The order of the low levels of two electrons on charges 1, 3/2, 1 and 1 (centred triangle, R = 2 bohr)

Two electrons move in the continuum around fixed point charges: X(2), X(3) and X(4) form an equilateral triangle, at a distance R from X(1) at its centre, where R = 2. In atomic units Ĥ = h₁ + h₂ + 1/r₁₂, with h = −∇²/2 − 1/r_X(1) − (3/2)/r_X(2) − 1/r_X(3) − 1/r_X(4). Energies omit the Coulomb energy among the centres, 2·1/2 + (3/2)/2 + 1/3.464 + 2·(3/2)/3.464 ≈ 2.905. The point group is C2v, with X(1) at (0, 0, −0.22), X(2) at (0, 0, 1.78), X(3) at (0, 1.73, −1.22) and X(4) at (0, −1.73, −1.22). Levels are numbered 1¹A₁, 2¹A₁, … in each sector. How much of their order can be proved?

Bounds are rounded outwards (lower ones down, upper ones up). Gaps come from the printed numbers.

The states of h below −0.479 are counted by the eigenvalues above 1 of its Birman–Schwinger kernel. Expanding that in 1540 Sturmians, with a bound on the rest, shows that eigenvalue number 29 is at most 0.98, so there are only 28: 12×a₁ + 7×b₂ + 6×b₁ + 3×a₂. Gaussian orbitals |i⟩ approximate those, and 4×a₁ + 2×b₂ + b₁ + a₂ more allow for correlation. Bounds on their residuals prove h ≥ Σ eᵢ|i⟩⟨i| − 0.479(1 − P), where P projects on all 36. These are the main ones used below, with their radius about the centre of charge, their mean inverse distance from each kind of centre (which shows where they sit) and their e:

orbital | √⟨r²⟩ | ⟨1/r_X(1)⟩ | ⟨1/r_X(2)⟩ | ⟨1/r_X(3)⟩ | e
1a₁ | 1.63 | 0.86 | 1.04 | 0.40 | −2.3573
2a₁ | 1.91 | 0.77 | 0.93 | 0.49 | −1.9689
1b₂ | 2.28 | 0.54 | 0.33 | 0.72 | −1.6464
3a₁ | 2.48 | 0.73 | 0.44 | 0.59 | −1.3626
1b₁ | 2.3 | 0.53 | 0.44 | 0.37 | −1.3013
2b₂ | 2.7 | 0.42 | 0.49 | 0.39 | −1.1176
4a₁ | 2.9 | 0.45 | 0.41 | 0.40 | −1.0782

Without repulsion a configuration has its bare energy, the sum of its e. A state with an electron outside P is only known to lie above −2.3573 − 0.479 = −2.8363, a ceiling on every bound from these orbitals. Bazley's projection restores part of the repulsion: by Cauchy–Schwarz, 1/r₁₂ is at least the operator that is (Q r₁₂ Q)⁻¹ on a set Q of configurations and 0 elsewhere, so that replacement lowers every level. Here Q holds all 1296 products, and the true Ĥ in the same space gives upper bounds (30 s). Each gap is relative to the level's distance below the one-electron ion at −2.355.

level | leading configuration (uncertified) | its bare energy | lower | upper | gap
1¹A₁ | (1a₁)² 87% | −2.3573 − 2.3573 = −4.7146 | −4.128 | −4.102 | 1.5%
1³A₁ | 1a₁ 2a₁ 98% | −2.3573 − 1.9689 = −4.3262 | −3.929 | −3.919 | 0.64%
2¹A₁ | 1a₁ 2a₁ 78% | −2.3573 − 1.9689 = −4.3262 | −3.665 | −3.622 | 3.4%
1³B₂ | 1a₁ 1b₂ 97% | −2.3573 − 1.6464 = −4.0037 | −3.646 | −3.635 | 0.86%
1¹B₂ | 1a₁ 1b₂ 90% | −2.3573 − 1.6464 = −4.0037 | −3.611 | −3.596 | 1.2%
3¹A₁ | (2a₁)² 73% | −1.9689 − 1.9689 = −3.9378 | −3.437 | −3.405 | 3.0%
2³A₁ | 1a₁ 3a₁ 95% | −2.3573 − 1.3626 = −3.7199 | −3.348 | −3.332 | 1.6%
1³B₁ | 1a₁ 1b₁ 95% | −2.3573 − 1.3013 = −3.6586 | −3.279 | −3.263 | 1.8%
2³B₂ | 2a₁ 1b₂ 96% | −1.9689 − 1.6464 = −3.6153 | −3.266 | −3.253 | 1.4%
4¹A₁ | 1a₁ 3a₁ 64% | −2.3573 − 1.3626 = −3.7199 | −3.238 | −3.195 | 5.1%
1¹B₁ | 1a₁ 1b₁ 87% | −2.3573 − 1.3013 = −3.6586 | −3.234 | −3.207 | 3.2%
2¹B₂ | 2a₁ 1b₂ 71% | −1.9689 − 1.6464 = −3.6153 | −3.156 | −3.128 | 3.6%
3³A₁ | 1a₁ 4a₁ 92% | −2.3573 − 1.0782 = −3.4355 | −3.102 | −3.090 | 1.6%
3³B₂ | 1a₁ 2b₂ 93% | −2.3573 − 1.1176 = −3.4749 | −3.098 | −3.083 | 2.1%
5¹A₁ | 1a₁ 4a₁ 64% | −2.3573 − 1.0782 = −3.4355 | −3.076 | −3.054 | 3.1%
3¹B₂ | 1a₁ 2b₂ 73% | −2.3573 − 1.1176 = −3.4749 | −3.056 | −3.030 | 3.9%

The same calculation puts every other level at −3.014 or above, so exactly 9·1 + 7·3 = 30 states lie lower, counting each level's spin and spatial degeneracy. The proved order is 1¹A₁ < 1³A₁ < {2¹A₁, 1³B₂} < 1¹B₂ < 3¹A₁ < 2³A₁ < {1³B₁, 2³B₂} < {4¹A₁, 1¹B₁} < 2¹B₂ < {3³A₁, 3³B₂} < {5¹A₁, 3¹B₂}, with overlapping enclosures in braces. Repulsion puts 2³B₂ below 4¹A₁, although 2a₁ 1b₂ starts 0.1046 above 1a₁ 3a₁.

Separate Temple–Lehmann bounds with correlated Gaussians narrow 1¹A₁ to [−4.1059996, −4.1059305], 1³A₁ to [−3.9202579, −3.9202191], 2¹A₁ to [−3.6309, −3.6288], 1³B₂ to [−3.6368959, −3.6368157] and 3¹A₁ to [−3.4148, −3.4098]. That sharpens the order to 1¹A₁ < 1³A₁ < 1³B₂ < 2¹A₁ < 1¹B₂ < 3¹A₁ < 2³A₁ < {1³B₁, 2³B₂} < {4¹A₁, 1¹B₁} < 2¹B₂ < {3³A₁, 3³B₂} < {5¹A₁, 3¹B₂}.

Where one configuration makes up at least half of both a triplet and a singlet of the same symmetry, the best of these enclosures test Hund's rule. The means are those of the pure configuration in each spin:

configuration | levels | ⟨r₁₂⟩ | ⟨1/r₁₂⟩ | singlet − triplet | lower level
1a₁ 2a₁ | 1³A₁, 2¹A₁ | 2.69, 1.70 | 0.421, 0.824 | [0.2893191, 0.2914579] | triplet
1a₁ 1b₂ | 1³B₂, 1¹B₂ | 2.97, 2.68 | 0.382, 0.470 | [0.0258157, 0.0408959] | triplet
1a₁ 3a₁ | 2³A₁, 4¹A₁ | 2.94, 2.80 | 0.399, 0.546 | [0.094, 0.153] | triplet
1a₁ 1b₁ | 1³B₁, 1¹B₁ | 2.77, 2.47 | 0.419, 0.518 | [0.029, 0.072] | triplet
2a₁ 1b₂ | 2³B₂, 2¹B₂ | 3.07, 2.58 | 0.370, 0.531 | [0.097, 0.138] | triplet
1a₁ 4a₁ | 3³A₁, 5¹A₁ | 3.14, 3.10 | 0.370, 0.417 | [0.014, 0.048] | triplet
1a₁ 2b₂ | 3³B₂, 3¹B₂ | 2.85, 2.70 | 0.413, 0.491 | [0.027, 0.068] | triplet